Free energy of a spin-1/2 Heisenberg cluster on a wheel of 11 spokes

Quantum spins a, b, c, d, e, f, g, h, i, j, k, l of size 1/2 have H = ΣJ S·S′ = a·b + a·c + a·d + a·e + a·f + a·g + a·h + a·i + a·j + a·k + a·l + b·c + b·l + c·d + d·e + e·f + f·g + g·h + h·i + i·j + j·k + k·l. With ħ and Boltzmann's constant 1, bound F = −T ln Z at T = 1.

Bounds are rounded outwards (lower ones down, upper ones up), and the gaps between them come from the printed numbers.

There are 2¹² = 4096 states. With X = S(S + 1) = 3/4, the means mₙ of Hⁿ over them are m₁ = 0, m₂ = ΣJ²XX′/3 = (22×(3/4)²)/3 = 33/8 and, with eleven triangles, m₃ = (2/3)ΣΠ(JX) − ΣJ³XX′/6 = (2/3)(11×27/64) − (99/8)/6 = 33/32. Exact integer traces give the next ones as 1353/32, 3135/128, 40293/64, 600831/1024.

Adding angular momenta, (a·b + a·c + b·c) ≥ −3/4, d·(a + c + e) ≥ −5/4, (a·e + a·f + e·f) ≥ −3/4, (a·g + a·h + g·h) ≥ −3/4, i·(a + h + j) ≥ −5/4, (a·j + a·k + j·k) ≥ −3/4, l·(a + b + k) ≥ −5/4 and f·g ≥ −3/4, so H ≥ −15/2. Parallel spins give the ceiling 11/2.

Z/4096 is the mean over the spectrum of φ(x) = exp(−x), whose derivatives alternate in sign. A Gauss, Radau or Lobatto rule replaces the spectrum by a few weighted nodes with the same first K moments. It fixes none, one or both of those two ends as nodes, and the others are the roots of an orthogonal polynomial. By Hermite's remainder it overestimates Z if it has a node at −15/2, and otherwise underestimates it.
K = 2: Radau gives (11/161) φ(−15/2) + (150/161) φ(11/20) ≈ 123.5 + 0.5, so F ≥ −13.139.
   Radau gives (22/25) φ(−3/4) + (3/25) φ(11/2) ≈ 1.863 + 0.0005, so F ≤ −8.940.
K = 3: Lobatto gives (11/377) φ(−15/2) + (594/667) φ(−1/4) + (24/299) φ(11/2) ≈ 52.75 + 1.14 + 0.0003, so F ≥ −12.305.
   Gauss, from the roots of 8x² − 2x − 33, gives 0.53071 φ((1 − √265)/8) + 0.4693 φ((1 + √265)/8) ≈ 3.5834 + 0.0541, so F ≤ −9.609.
K = 4: Radau, from the roots of 2304x² − 2516x − 8437, gives 0.007620 φ(−15/2) + 0.6180 φ(−1.444) + 0.3744 φ(2.536) ≈ 13.78 + 2.62 + 0.03, so F ≥ −11.117.
   Radau, from the roots of 288x² + 316x − 897, gives 0.38619 φ(−2.3967) + 0.5833 φ(1.300) + (291/9553) φ(11/2) ≈ 4.243 + 0.159 + 0.0001, so F ≤ −9.799.
K = 5: Lobatto, from the roots of 8622x² + 2448x − 28607, gives 0.0033865 φ(−15/2) + 0.4759 φ(−1.969) + 0.4984 φ(1.685) + 0.02229 φ(11/2) ≈ 6.123 + 3.409 + 0.092 + 9×10⁻⁵, so F ≥ −10.583.
   Gauss, from the roots of 3104x³ − 1200x² − 31516x + 1749, gives 0.2189 φ(−3.028) + 0.5936 φ(0.05540) + 0.1875 φ(3.359) ≈ 4.5216 + 0.5616 + 0.0065, so F ≤ −9.944.
K = 6: Radau, from the roots of x³ − 1.513x² − 8.923x + 4.688, gives 0.0011982 φ(−15/2) + 0.30138 φ(−2.6044) + 0.55425 φ(0.4972) + 0.14317 φ(3.620) ≈ 2.166 + 4.076 + 0.337 + 0.004, so F ≥ −10.203.
   Radau, from the roots of x³ + 1.5190x² − 8.0624x − 5.3718, gives 0.1408 φ(−3.418) + 0.5472 φ(−0.6231) + 0.3002 φ(2.522) + 0.01184 φ(11/2) ≈ 4.296 + 1.020 + 0.024 + 5×10⁻⁵, so F ≤ −9.993.

Twenty traces took 20 s. Gaps are relative to −T ln 4096 − F, which is 1.71 at the last row's midpoint, and some odd K are skipped.
K | F ≥ | F ≤ | gap
6 | −10.203 | −9.993 | 12%
7 | −10.085 | −10.016 | 4.0%
8 | −10.043 | −10.023 | 1.2%
9 | −10.0311 | −10.0262 | 0.29%
10 | −10.0283 | −10.0270 | 0.076%
12 | −10.027299 | −10.027243 | 0.0033%
14 | −10.0272559 | −10.0272539 | 0.00012%
15 | −10.02725449 | −10.02725420 | 1.7×10⁻⁵%
For the lower bound at K = 6, the bond-by-bond floor −33/2 gives −13.286, and the floor −5.47 from a certified diagonalization gives −10.084.

The susceptibility has χT = tr M²e^(−H/T)/Z, with M = ΣSᶻ. The same rules bound that trace, on the spectrum weighted by M², and it is divided by the opposite bound on Z. The mean of M² over all states is ΣX/3 = 3, that of M²H is (2/9)ΣJXX′ = 11/4, and higher powers of H give 33/2, 2453/64, 13453/64, 177419/256. With K = 12:
T | F ≥ | F ≤ | χT ≥ | χT ≤
4 | −33.771 | −33.770 | 2.434 | 2.435
2 | −17.591 | −17.590 | 2.060 | 2.061
1 | −10.028 | −10.027 | 1.581 | 1.582
1/2 | −6.94 | −6.90 | 0.91 | 1.06
1/4 | −6.71 | −5.80 | 0.01 | no useful bound